Raising a lower bound with many small moment matrices: 2 electrons in 3 orbitals of Sc(O)H with its Sc–H bond stretched to 2.00 Å

Sc(O)H, bent to 120°, with its Sc–H bond stretched from 1.78 to 2.00 Å. We keep 2 electrons in 3 delocalized RHF/def2-SVP orbitals, named by their main parts, and freeze the other 28. Filled in the mean field: 1 = σ(Sc–H). Empty: 2 = sd(Sc) + σ*(Sc–H), 3 = sd(Sc) − σ*(Sc–H).

Let a_p and b_p remove an up and a down electron from orbital p, and E_pq = a_p†a_q + b_p†b_q. Then H = Σ h_pq E_pq + ½ Σ (pq|rs) (E_pq E_rs − δ_qr E_ps) is defined by these rounded integrals, with h_pq = h_qp and (pq|rs) = (qp|rs) = (rs|pq). Any others are set to zero. That can drop small repulsion integrals, apart from their mean field, which we add to h. With that and the rounding, this H is only a model of the active space. Energies are in millihartree.
h11 = −849, h22 = −400, h33 = −274, h12 = 75, h13 = −68
(11|11) = 491, (11|22) = 252, (11|33) = 314, (22|22) = 281, (22|33) = 320, (33|33) = 468
(12|12) = 26, (13|13) = 46, (23|23) = 36
(11|12) = −75, (11|13) = 68, (11|23) = −13, (22|12) = −6, (22|13) = −14, (22|23) = 38, (33|12) = −26, (33|13) = −28, (33|23) = 69
(12|13) = −26, (12|23) = 9, (13|23) = −29

E₀ is the lowest energy of this finite-basis H for N↑ = 1 up and N↓ = 1 down electrons. Write u_p = a_p†a_p and d_p = b_p†b_p for the occupations. ⟨H⟩ is linear in the moments, the expectation values of normal-ordered products, which make up the reduced density matrices (RDMs). As H is real, we can take the state to be real, so that a product and its adjoint have the same moment. We also average every state over exchanging up and down, so that ⟨d1⟩ = ⟨u1⟩ and so on. Minimizing ⟨H⟩ over all values of the moments that meet a chosen set of necessary conditions is a semidefinite program, and gives a lower bound (the variational 2-RDM method, or bootstrap).

The N-representability conditions that we impose are:
- Sum rules: ⟨(N↑ − 1)X⟩ = ⟨(N↓ − 1)X⟩ = 0, where X is 1, a_p†a_q or b_p†b_q.
- Box bounds: a product of occupations has a moment between 0 and 1, and any other moment is within ±0.5.
- ⟨A†A⟩ ≥ 0 for each single operator A that is a product of one or two creators or annihilators.
- The square O†O has ⟨O†O⟩ ≥ 0 for every real combination O of the operators in a chosen basis, so that their moment matrix ⟨A†B⟩ is positive semidefinite. It has a block for each way of changing N↑ and N↓, up to exchanging them: a†a (with b†b and 1), a†b, aa, ba, a†a†, a†b†, a and a†. Complete blocks give the P (pair), Q (hole pair) and G (particle–hole) conditions. With only two electrons, P alone would already be exact.

This H is small enough to diagonalize, so we do that first. To make a trial state, we take the main kets of the exact lowest state, and optimize and round their amplitudes. This trial state, which we don't normalize, gives an upper bound. In its kets, pq creates the singlet pair a_p†b_q† + a_q†b_p†, and pp creates a_p†b_p†.
ψ = 200|11⟩ − 9|33⟩ − 8|22⟩ + 7|23⟩ + 3|12⟩ − 2|13⟩
Its energy is U ≈ −1211.992, and its correlation energy, counted from its first ket, is 5.0. The orbitals hold 1.99, 0.01 and 0.01 electrons, each rounded separately. By the gap we mean U minus the lower bound, and by a gain or loss a rise or fall of the lower bound. We also solve with complete blocks beforehand, and use that bound and E₀ to judge our progress and decide when to stop.

We start with an empty basis. The bound is then −2511.

Small matrices are cheaper than large ones, so instead of enlarging that basis we now choose small sets of operators of one type, and require each set's own moment matrix to be positive semidefinite. Sets may overlap. A step can start a new set, extend one, or merge two, and its cost is the number of new entries below the diagonal. At each step we look for moves that would rule out the current minimizer, and shortlist them by cheap estimates that use ψ. We try each candidate by solving again, and keep the one that gains most for its cost. Those that we show or work through are picked afterwards: the best of each sort of move, and a random sample of the others. Choices are made before rounding, and ties or very near ties are broken arbitrarily. Gains, losses and computed bounds follow from the rounded gaps, so a very small gain or loss shows as zero. Moments, matrix entries, weights and other diagnostics are each rounded from unrounded values, so they can disagree in the last digits, or show as zero when small. Numbers are computed in floating point unless they are called proved. Proved bounds are rounded outwards, and the windows between them come from the printed numbers, as do percentages. By the minimizer we mean the optimal moments, taken near their analytic centre if they aren't unique.

Step 1, showing only what we keep:
step | gap | choice | cost | gain
1 | 1299 | start {a1†b1, a1†b3} | 1 | 328

Step 2. The gap is 971. We try 19 candidates, and show 8.
The off-diagonal moments that lower the minimizer's energy most, relative to ψ, are ⟨a1†a2⟩ = −0.5 (0.01 in ψ; coefficient 300 in ⟨H⟩, counting every term with this moment), ⟨d1a1†a2⟩ = 0.5 (0.01 in ψ; coefficient −300 in ⟨H⟩), ⟨d3a2†a3⟩ = −0.5 (0.00 in ψ; coefficient 276 in ⟨H⟩) and ⟨d2a2†a3⟩ = −0.5 (0.00 in ψ; coefficient 152 in ⟨H⟩).
The minimizer has ⟨d3a2†a3⟩ = −0.5 (0.00 in ψ; coefficient 276 in ⟨H⟩), ⟨u3⟩ = 0 and ⟨u2u3⟩ = 0. For O = u3 + b2†b3,
⟨O†O⟩ = ⟨u3⟩ + [⟨u3⟩ − ⟨u2u3⟩] + 2⟨d3a2†a3⟩ = 0.00 + 0.00 − 1.00 = −1.00, against less than 0.01 in ψ.
candidate | a violated O | ⟨O†O⟩ | in ψ | cost | gain
add a1†b2 to {a1†b1, a1†b3} | a1†b1 + a1†b2 | −2.0 | <0.01 | 2 | 348
start {a2†a3, d3} | a2†a3 + d3 | −1.0 | <0.01 | 1 | 138
start {a3†a2, d3} | a3†a2 + d3 | −1.0 | <0.01 | 1 | 138
start {u3, b2†b3} | u3 + b2†b3 | −1.0 | <0.01 | 1 | 138
start {a1†b1, a1†b2} | a1†b1 + a1†b2 | −2.0 | <0.01 | 1 | 196
start {a2†b3, a3†b3} | a2†b3 − a3†b3 | −1.0 | <0.01 | 1 | 138
start {b2a3, b3a3} | b2a3 + b3a3 | −1.0 | <0.01 | 1 | 138
start {a1†b1†, a1†b2†} | a1†b1† − a1†b2† | −2.0 | 0.01 | 1 | 196
We start {a1†b1, a1†b2}.

Step 3. The gap is 775. We try 20 candidates, and show 5.
candidate | a violated O | ⟨O†O⟩ | in ψ | cost | gain
merge {a1†b1, a1†b3} and {a1†b1, a1†b2} | a1†b2 + a1†b3 | −2.0 | <0.01 | 1 | 152
add a1†b2 to {a1†b1, a1†b3} | a1†b2 + a1†b3 | −2.0 | <0.01 | 2 | 152
start {u3, b2†b3} | u3 + b2†b3 | −1.0 | <0.01 | 1 | 138
start {a1†b2, a1†b3} | a1†b2 + a1†b3 | −2.0 | <0.01 | 1 | 152
start {a2†b1†, a3†b1†} | a2†b1† − a3†b1† | −2.0 | <0.01 | 1 | 152
We merge {a1†b1, a1†b3} and {a1†b1, a1†b2}.

Step 4. The gap is 623. We try 18 candidates, and show 6.
Off the diagonal, the energy is lowered most by ⟨d3a2†a3⟩ = −0.5 (0.00 in ψ; coefficient 276 in ⟨H⟩), ⟨a1†b2†b3a3⟩ = 0.5 (0.00 in ψ; coefficient −116 in ⟨H⟩), ⟨a1†b3†b2a3⟩ = 0.5 (0.00 in ψ; coefficient −116 in ⟨H⟩) and ⟨d3a1†a3⟩ = 0.5 (0.00 in ψ; coefficient −112 in ⟨H⟩).
candidate | a violated O | ⟨O†O⟩ | in ψ | cost | gain
start {a1†a3, b2†b3} | a1†a3 − b2†b3 | −1.0 | 0.01 | 1 | 58
start {a1†a3, b3†b2} | a1†a3 − b3†b2 | −1.0 | 0.01 | 1 | 58
start {a1†b3, a3†b2} | a1†b3 + a3†b2 | −1.0 | 0.01 | 1 | 58
start {b2a1, b1a3} | b2a1 − b1a3 | −1.0 | <0.01 | 1 | 52
start {a1†b2†, a3†b1†} | a1†b2† − a3†b1† | −1.0 | 0.01 | 1 | 52
start {a1†b3†, a2†b1†} | a1†b3† − a2†b1† | −1.0 | 0.01 | 1 | 52
We start {a1†a3, b2†b3}.

The dual solution is a certificate: it writes ⟨H⟩ as the bound plus nonnegative terms, such as weighted squares. A term's slack is its value in ψ, so the slacks add up to the gap and show where the bound, or ψ, falls short. In a tight certificate, an operator's square can therefore have a large weight only if the operator nearly annihilates ψ. A certificate's split into squares isn't unique, so squares that we quote in different places can come from different splits.

Step 5. The gap is 565. We try 21 candidates, and show 6.
Terms with most slack, taking at most one from each block: 116(0.5 − ⟨a1†b2†b3a3⟩) has 58; 104(0.5 − ⟨a1†b2†b1a3⟩) has 52.
The minimizer has ⟨a2†a3⟩ = 0.5 (0.00 in ψ; coefficient 0 in ⟨H⟩) and ⟨d3a2†a3⟩ = −0.5 (0.00 in ψ; coefficient 276 in ⟨H⟩). For A = a3†b2, B = a3†b3 and C = a1†b1,
⟨A†A⟩ = ⟨u2⟩ − ⟨u2d3⟩ = 0
⟨A†B⟩ = ⟨a2†a3⟩ − ⟨d3a2†a3⟩ = 1, ⟨B†B⟩ = ⟨u3⟩ − ⟨u3d3⟩ = 0
⟨A†C⟩ = −⟨a1†b2†b1a3⟩ = −0.5, ⟨B†C⟩ = −⟨a1†b3†b1a3⟩ = 0.5, ⟨C†C⟩ = ⟨u1⟩ − ⟨u1d1⟩ = 0
So O = A − B + 0.7C has ⟨O†O⟩ = −3.4, against 0.01 in ψ.
candidate | a violated O | ⟨O†O⟩ | in ψ | cost | gain
start {a1†a2, b1†b3} | a1†a2 − b1†b3 | −1.0 | 0.01 | 1 | 52
start {a1†a3, b1†b2} | a1†a3 − b1†b2 | −1.0 | 0.01 | 1 | 52
start {a1†b1, a2†b3} | a1†b1 + a2†b3 | −1.0 | <0.01 | 1 | 52
start {a1†b1, a3†b2, a3†b3} | a3†b2 − a3†b3 + 0.7 a1†b1 | −3.4 | 0.01 | 3 | 150
start {a1†b1, a3†b3} | a1†b1 − a3†b3 | −1.0 | <0.01 | 1 | 46
start {a2†b3, a3†b3} | a2†b3 − a3†b3 | −1.0 | <0.01 | 1 | 62
We start {a2†b3, a3†b3}.

Step 6. The gap is 503. We try 20 candidates, and show 6.
The minimizer has ⟨a1†b3†b1a3⟩ = −0.5 (0.00 in ψ; coefficient 92 in ⟨H⟩) and ⟨u1d3⟩ = 0. For O = b3a1 + b1a3,
⟨O†O⟩ = 2⟨u1d3⟩ + 2⟨a1†b3†b1a3⟩ = 0.00 − 1.00 = −1.00, against less than 0.01 in ψ.
candidate | a violated O | ⟨O†O⟩ | in ψ | cost | gain
add a1†b1 to {a2†b3, a3†b3} | a1†b1 + a2†b3 | −1.0 | <0.01 | 2 | 98
start {a1†a2, b1†b3} | a1†a2 − b1†b3 | −1.0 | 0.01 | 1 | 52
start {a1†a3, b3†b2} | a1†a3 − b3†b2 | −1.0 | 0.01 | 1 | 58
start {b2a1, b2a2} | b2a1 + b2a2 | −1.0 | <0.01 | 1 | 40
start {b3a1, b1a3} | b3a1 + b1a3 | −1.0 | <0.01 | 1 | 46
start {a1†b3†, a2†b1†} | a1†b3† − a2†b1† | −1.0 | 0.01 | 1 | 52
We start {a1†a3, b3†b2}.

Step 7. The gap is 445. We try 20 candidates, and show 7.
Off the diagonal, the energy is lowered most by ⟨d3a1†a3⟩ = 0.5 (0.00 in ψ; coefficient −112 in ⟨H⟩), ⟨d3a1†a2⟩ = 0.5 (0.00 in ψ; coefficient −104 in ⟨H⟩), ⟨a1†b2†b1a3⟩ = 0.5 (0.00 in ψ; coefficient −104 in ⟨H⟩) and ⟨a1†b1†b3a2⟩ = 0.5 (0.03 in ψ; coefficient −104 in ⟨H⟩).
The minimizer has ⟨a1†b2†b1a3⟩ = 0.5 (0.00 in ψ; coefficient −104 in ⟨H⟩), ⟨u1⟩ = 1, ⟨u2⟩ = 0, ⟨u3⟩ = 0, ⟨u1d2⟩ = 0 and ⟨u1d3⟩ = 0. For O = a1†b3† − a2†b1†,
⟨O†O⟩ = [1 − ⟨u1⟩ − ⟨u3⟩ + ⟨u1d3⟩] + [1 − ⟨u1⟩ − ⟨u2⟩ + ⟨u1d2⟩] − 2⟨a1†b2†b1a3⟩ = 0.00 + 0.00 − 1.00 = −1.00, against 0.01 in ψ.
candidate | a violated O | ⟨O†O⟩ | in ψ | cost | gain
add a1†b1 to {a2†b3, a3†b3} | a1†b1 + a2†b3 | −1.0 | <0.01 | 2 | 98
start {a1†a2, b1†b3} | a1†a2 − b1†b3 | −1.0 | 0.01 | 1 | 52
start {a2†a3, b3†b2} | a2†a3 + b3†b2 | −1.0 | 0.01 | 1 | 36
start {a1†b1, a3†b2} | a1†b1 + a3†b2 | −1.0 | <0.01 | 1 | 52
start {a1†b1, a3†b3} | a1†b1 − a3†b3 | −1.0 | <0.01 | 1 | 46
start {b3a1, b1a3} | b3a1 + b1a3 | −1.0 | <0.01 | 1 | 46
start {a1†b3†, a2†b1†} | a1†b3† − a2†b1† | −1.0 | 0.01 | 1 | 52
We start {a1†a2, b1†b3}.

Step 8. The gap is 393. We try 22 candidates, and show 6.
Slack in each block or other part of the certificate, leaving out any that rounds to zero: box bounds 389, single operators 1, a†a 2, a†b 1.
Terms with most slack: 104(0.5 − ⟨a1†b1†b3a2⟩) has 48; 92(0.5 + ⟨a1†b3†b1a3⟩) has 46; 92(0.5 + ⟨a1†b1†b3a3⟩) has 42.
candidate | a violated O | ⟨O†O⟩ | in ψ | cost | gain
add a2†b2 to {a1†b1, a1†b2, a1†b3} | a1†b1 − a2†b2 | −1.0 | <0.01 | 3 | 84
start {a1†a3, b1†b3} | a1†a3 + b1†b3 | −1.0 | 0.01 | 1 | 46
start {u2, b1†b2} | u2 + b1†b2 | −1.0 | <0.01 | 1 | 40
start {a3†a2, b2†b3} | a3†a2 + b2†b3 | −1.0 | 0.01 | 1 | 36
start {b3a1, b1a3} | b3a1 + b1a3 | −1.0 | <0.01 | 1 | 46
start {b3a1, b3a3} | b3a1 − b3a3 | −1.0 | <0.01 | 1 | 28
We start {a1†a3, b1†b3}.

Step 9. The gap is 347. We try 22 candidates, and show 6.
The minimizer has ⟨a1†b1†b3a2⟩ = 0.5 (0.03 in ψ; coefficient −104 in ⟨H⟩), ⟨u1d1⟩ = 1 and ⟨u2d3⟩ = 0. For O = b3a2 − 0.4 b1a1,
⟨O†O⟩ = ⟨u2d3⟩ + 0.16⟨u1d1⟩ − 0.8⟨a1†b1†b3a2⟩ = 0.00 + 0.16 − 0.40 = −0.24, against 0.13 in ψ.
candidate | a violated O | ⟨O†O⟩ | in ψ | cost | gain
add a2†b2 to {a1†b1, a1†b2, a1†b3} | a1†b1 − a2†b2 | −1.0 | <0.01 | 3 | 84
start {a3†a2, b2†b3} | a3†a2 + b2†b3 | −1.0 | 0.01 | 1 | 36
start {a1†b2, a3†b1} | a1†b2 + 0.4 a3†b1 | −0.24 | 0.13 | 1 | 47
start {b1a1, b3a2} | b3a2 − 0.4 b1a1 | −0.24 | 0.13 | 1 | 49
start {b1a1, b2a3} | b2a3 − 0.4 b1a1 | −0.24 | 0.13 | 1 | 49
start {b2a1, b1a2} | b2a1 + b1a2 | −1.0 | <0.01 | 1 | 26
We start {b1a1, b3a2}.

Step 10. The gap is 298.1. We try 22 candidates, and show 7.
The minimizer has ⟨a1†b3†b2a2⟩ = −0.5 (0.00 in ψ; coefficient 36 in ⟨H⟩), ⟨u1d3⟩ = 0.00 and ⟨u2d2⟩ = 0. For O = b2a2 + b1a3,
⟨O†O⟩ = ⟨u2d2⟩ + ⟨u1d3⟩ + 2⟨a1†b3†b2a2⟩ = 0.00 + 0.00 − 1.00 = −1.00, against less than 0.01 in ψ.
candidate | a violated O | ⟨O†O⟩ | in ψ | cost | gain
add a2†b2 to {a1†b1, a1†b2, a1†b3} | a1†b1 − a2†b2 | −1.0 | <0.01 | 3 | 84.0
start {a3†a2, b2†b3} | a3†a2 + b2†b3 | −1.0 | 0.01 | 1 | 35.7
start {a3†a2, b3†b2} | a3†a2 + b3†b2 | −1.0 | 0.01 | 1 | 35.6
start {a1†b2, a2†b2} | a1†b2 − a2†b2 | −1.0 | <0.01 | 1 | 39.7
start {a2†b2, a3†b3} | a2†b2 − a3†b3 | −1.0 | 0.01 | 1 | 35.7
start {b2a1, b2a2} | b2a1 + b2a2 | −1.0 | <0.01 | 1 | 40.0
start {b2a2, b1a3} | b2a2 + b1a3 | −1.0 | <0.01 | 1 | 18.0
We start {b2a1, b2a2}.

Steps 11 to 22, showing only what we keep:
step | gap | choice | cost | gain
11 | 258.1 | start {b1a1, b3a3} | 1 | 42.3
12 | 215.8 | start {b2a2, b3a3} | 1 | 35.9
13 | 179.9 | start {b3a2, b2a3} | 1 | 35.7
14 | 144.2 | start {b3a1, b3a3} | 1 | 27.9
15 | 116.3 | start {b2a1, b3a1} | 1 | 25.9
16 | 90.4 | start {b2a1, b1a2} | 1 | 25.6
17 | 64.8 | merge {b1a1, b3a3} and {b2a2, b3a3} | 1 | 24.3
18 | 40.5 | merge {b2a1, b2a2} and {b2a1, b3a1} | 1 | 17.9
19 | 22.58 | start {b2a1, b3a2} | 1 | 17.74
20 | 4.84 | add b1a3 to {b2a1, b3a2} | 2 | 2.40
21 | 2.438 | start {b3a1, b1a3} | 1 | 0.595
22 | 1.843 | merge {b3a1, b3a3} and {b2a1, b3a1, b2a2} | 2 | 0.984

We stop here to keep the program small. We end with 13 sets and 24 entries, for which the bound is −1212.851 and the gap is 0.859:
set | loss if removed
a1†a3, b2†b3 | 0.000
a1†a3, b3†b2 | 0.000
a1†a2, b1†b3 | 0.000
a1†a3, b1†b3 | 0.000
a1†b1, a1†b2, a1†b3 | 337
a2†b3, a3†b3 | 61.7
b1a1, b3a2 | 49.6
b3a2, b2a3 | 35.8
b2a1, b1a2 | 25.90
b1a1, b2a2, b3a3 | 68.3
b2a1, b3a2, b1a3 | 19.29
b3a1, b1a3 | 0.485
b2a1, b3a1, b2a2, b3a3 | 112.5
Merging all the sets of each type would take 56 entries and leave a gap of 0.005.

Completing every block, which gives all of P, Q and G, would leave a gap of 0.005. Adding the T1 and T2 conditions as well, ⟨O†O + OO†⟩ ≥ 0 for every cubic O, would leave 0.005.

For a proof in whole numbers, we take the conditions that we chose, and leave out operators or split blocks wherever that loses little. We then search for whole numbers near their sum-of-squares certificate for 20⟨H⟩, by lattice reduction and simulated annealing. Each Gram matrix Z below is given by its lower triangle. It is positive semidefinite, since in Gaussian elimination every pivot is positive, and so Σ Z_AB ⟨A†B⟩ ≥ 0.

a1†b1: 6443
a1†b3: −3280 3907
a1†b2: 1960 1520 3442
Pivots: 6443, 2237, 12

a3†b3: 1428
a2†b3: −1240 1089
Pivots: 1428, 12

b3a2: 23649
b1a1: −1040 46
Pivots: 23649, 0.26

b2a3: 759
b3a2: 720 743
Pivots: 759, 60

b1a2: 535
b2a1: 520 509
Pivots: 535, 3.6

b3a3: 13397
b2a2: 4549 6479
b1a1: 920 520 72
Pivots: 13397, 4934, 0.09

b1a3: 3380
b3a2: −1160 407
b2a1: −1040 360 332
Pivots: 3380, 8.9, 11

b3a1: 960
b1a3: 920 924
Pivots: 960, 42

b3a3: 4265
b2a2: −3829 3957
b3a1: −560 360 1782
b2a1: −1160 800 −520 817
Pivots: 4265, 519, 1669, 62

Sum rules: (N↑ − 1)(−24258 − 5626 u1 + 240 a1†a2 − 1840 a1†a3 − 4950 u2 + 1040 a2†a3 − 3281 u3 + 16145 d1 − 2080 b1†b2 − 1120 b1†b3 − 4816 d2 + 3040 b2†b3 − 6874 d3)
Subtract the averages of all these from 20⟨H⟩. For example, these coefficients of 20⟨H⟩ split as follows:
⟨a1†a2⟩: 6000 = 3920 (a†b) + 2080 (sum rules)
⟨a1†a3⟩: −5440 = −6560 (a†b) + 1120 (sum rules)
⟨d1a1†a2⟩: −6000 = −3920 (a†b) − 2080 (sum rules)
⟨d1a1†a3⟩: 5440 = 6560 (a†b) − 1120 (sum rules)
⟨a1†b1†b2a2⟩: 1040 = 1040 (ba)
⟨a1†b1†b3a2⟩: −2080 = −2080 (ba)
⟨a1†b1†b3a3⟩: 1840 = 1840 (ba)
⟨d2a2†a3⟩: 3040 = 3040 (sum rules)
⟨a2†b2†b3a3⟩: 1440 = 1440 (ba)
⟨d3a2†a3⟩: 5520 = 2480 (a†b) + 3040 (sum rules)
The remainder is −24258 + 19616⟨u1u2⟩ + 19627⟨u1u3⟩ + 150⟨u1d3⟩ + 19591⟨u2u3⟩ + 21⟨u2d3⟩, which by the box bounds is at least −24258.
So E₀ ≥ −24258/20. The computed bound was −1212.851, so this shorter proof gives up 0.049.

With the trial state, we have proved −1212.900 ≤ E₀ ≤ −1211.991, a window of 0.909, or 18% of ψ's correlation energy. Our earlier diagonalization gave E₀ ≈ −1211.997, so the lower bound is off by 0.903 and the upper by 0.006.